A bound from hypervirial identities for a quartic potential in four dimensions

(a) A particle in four dimensions has H = −∇² + V with V = 2r⁴ (ħ²/2m = 1). E₀ is its lowest energy with angular momentum ℓ = 1. Bound E₀ from below using only the relations between the moments of an eigenstate.
(b) As in (a), with ℓ = 2.
(c) As in (a), with ℓ = 3.

Bounds are rounded outwards (lower ones down, upper ones up). Gaps and percentages come from the rounded numbers as printed.

(a) Writing ψ = rYf(r), with Y a spherical harmonic, makes f a radial function in 6 dimensions, with ∇²f = f″ + 5f′/r and weight r⁵.

In an eigenstate the commutator of H with rⁿ⁺¹ d/dr averages to zero. Eliminating f′² by the equation of motion leaves E⟨rⁿ⟩ = ⟨rⁿV + rⁿ⁺¹V′/(2n + 2)⟩ − (n(n − 4)(n + 4)/(4(n + 1)))⟨rⁿ⁻²⟩. A combination of these reads E⟨w⟩ = ⟨wU⟩, and if its weight w(r) is positive then E ≥ inf U.

Here
  n = 2: E⟨r²⟩ = ⟨10r⁶/3 + 2⟩
The weight w = r² gives wU = 10r⁶/3 + 2, and
  r²(U − 40/9) = 10r⁶/3 − 40r²/9 + 2 = (r² − 2/3)²(10r²/3 + 40/9) + 2/81 ≥ 0
so E₀ ≥ 40/9 > 4.44.

Add
  n = 4: E⟨r⁴⟩ = ⟨14r⁸/5⟩
  n = 6: E⟨r⁶⟩ = ⟨18r¹⁰/7 − 30r⁴/7⟩
The weight w = r⁶ − 7r⁴/2 + 7r²/2 = r²(r² − 7/4)² + 7r²/16 gives wU = 18r¹⁰/7 − 49r⁸/5 + 35r⁶/3 − 30r⁴/7 + 7, and
  r²(2r⁴ − 7r² + 7)(U − 19/3) = 36r¹⁰/7 − 98r⁸/5 + 32r⁶/3 + 751r⁴/21 − 133r²/3 + 14 = (r² − 7/10)²[(36/7)r²(r² − 2)² + (286/35)(r² − 11/6)² + 31r²/175 + 697/630] + 1931r⁴/5250 + 453r²/2500 ≥ 0
so E₀ ≥ 19/3 > 6.33.

Upper bound. The mean energy of any trial state is at least E₀. The state f = e^(−ar²/2) has ⟨rⁿ⁺²⟩/⟨rⁿ⟩ = (n + 6)/(2a), and kinetic energy 3a. So ⟨H⟩ = 3a + 24/a², which has a minimum near a = 2.52, and a = 5/2 gives E₀ ≤ 15/2 + 96/25 = 567/50 = 11.34.

So 6.33 ≤ E₀ ≤ 11.34, a gap of 45% of the height above the bottom of the well. Numerically (uncertified) E₀ ≈ 11.249. On the same scale the lower bounds 4.44 and 6.33 miss it by 61% and 44%, and the upper by 0.81%.

(b) Writing ψ = r²Yf(r), with Y a spherical harmonic, makes f a radial function in 8 dimensions, with ∇²f = f″ + 7f′/r and weight r⁷.

Eliminating f′² by the equation of motion leaves E⟨rⁿ⟩ = ⟨rⁿV + rⁿ⁺¹V′/(2n + 2)⟩ − (n(n − 6)(n + 6)/(4(n + 1)))⟨rⁿ⁻²⟩.

Here
  n = 2: E⟨r²⟩ = ⟨10r⁶/3 + 16/3⟩
The weight w = r² gives wU = 10r⁶/3 + 16/3, and
  r²(U − 17/2) = 10r⁶/3 − 17r²/2 + 16/3 = (r² − 1)²(10r²/3 + 79/24) + (27/8)(r² − 7/9)² ≥ 0
so E₀ ≥ 17/2 = 8.5.

Upper bound. The state f = e^(−ar²/2) has ⟨rⁿ⁺²⟩/⟨rⁿ⟩ = (n + 8)/(2a), and kinetic energy 4a. So ⟨H⟩ = 4a + 40/a², which has a minimum near a = 2.71, and a = 8/3 gives E₀ ≤ 32/3 + 45/8 = 391/24 < 16.3.

So 8.5 ≤ E₀ ≤ 16.3, a gap of 48% of the height above the bottom of the well. Numerically (uncertified) E₀ ≈ 16.18. On the same scale the lower bound misses it by 47%, and the upper by 0.74%.

(c) Writing ψ = r³Yf(r), with Y a spherical harmonic, makes f a radial function in 10 dimensions, with ∇²f = f″ + 9f′/r and weight r⁹.

Eliminating f′² by the equation of motion leaves E⟨rⁿ⟩ = ⟨rⁿV + rⁿ⁺¹V′/(2n + 2)⟩ − (n(n − 8)(n + 8)/(4(n + 1)))⟨rⁿ⁻²⟩.

Here
  n = 2: E⟨r²⟩ = ⟨10r⁶/3 + 10⟩
The weight w = r² gives wU = 10r⁶/3 + 10, and
  r²(U − 13) = 10r⁶/3 − 13r² + 10 = (10/3)r²(r² − 6/5)² + 8(r² − 89/80)² + 79/800 ≥ 0
so E₀ ≥ 13.

Upper bound. Take f = φ = r e^(−7r²/4), so that f′/φ = 1/r − 7r/2. Averaging over the normalized φ², ⟨rⁿ⁺²⟩/⟨rⁿ⟩ = (n + 12)/7, so ⟨1/r²⟩ = 7/10, ⟨r²⟩ = 12/7 and ⟨r⁴⟩ = 24/7. Then
  kinetic = ⟨49r²/4 − 7 + 1/r²⟩ = 21 − 7 + 7/10 = 147/10
  potential = ⟨2r⁴⟩ = 48/7
and E₀ ≤ 147/10 + 48/7 = 1509/70 < 21.56.

So 13.00 ≤ E₀ ≤ 21.56, a gap of 40% of the height above the bottom of the well. Numerically (uncertified) E₀ ≈ 21.517. On the same scale the lower bound misses it by 40%, and the upper by 0.20%.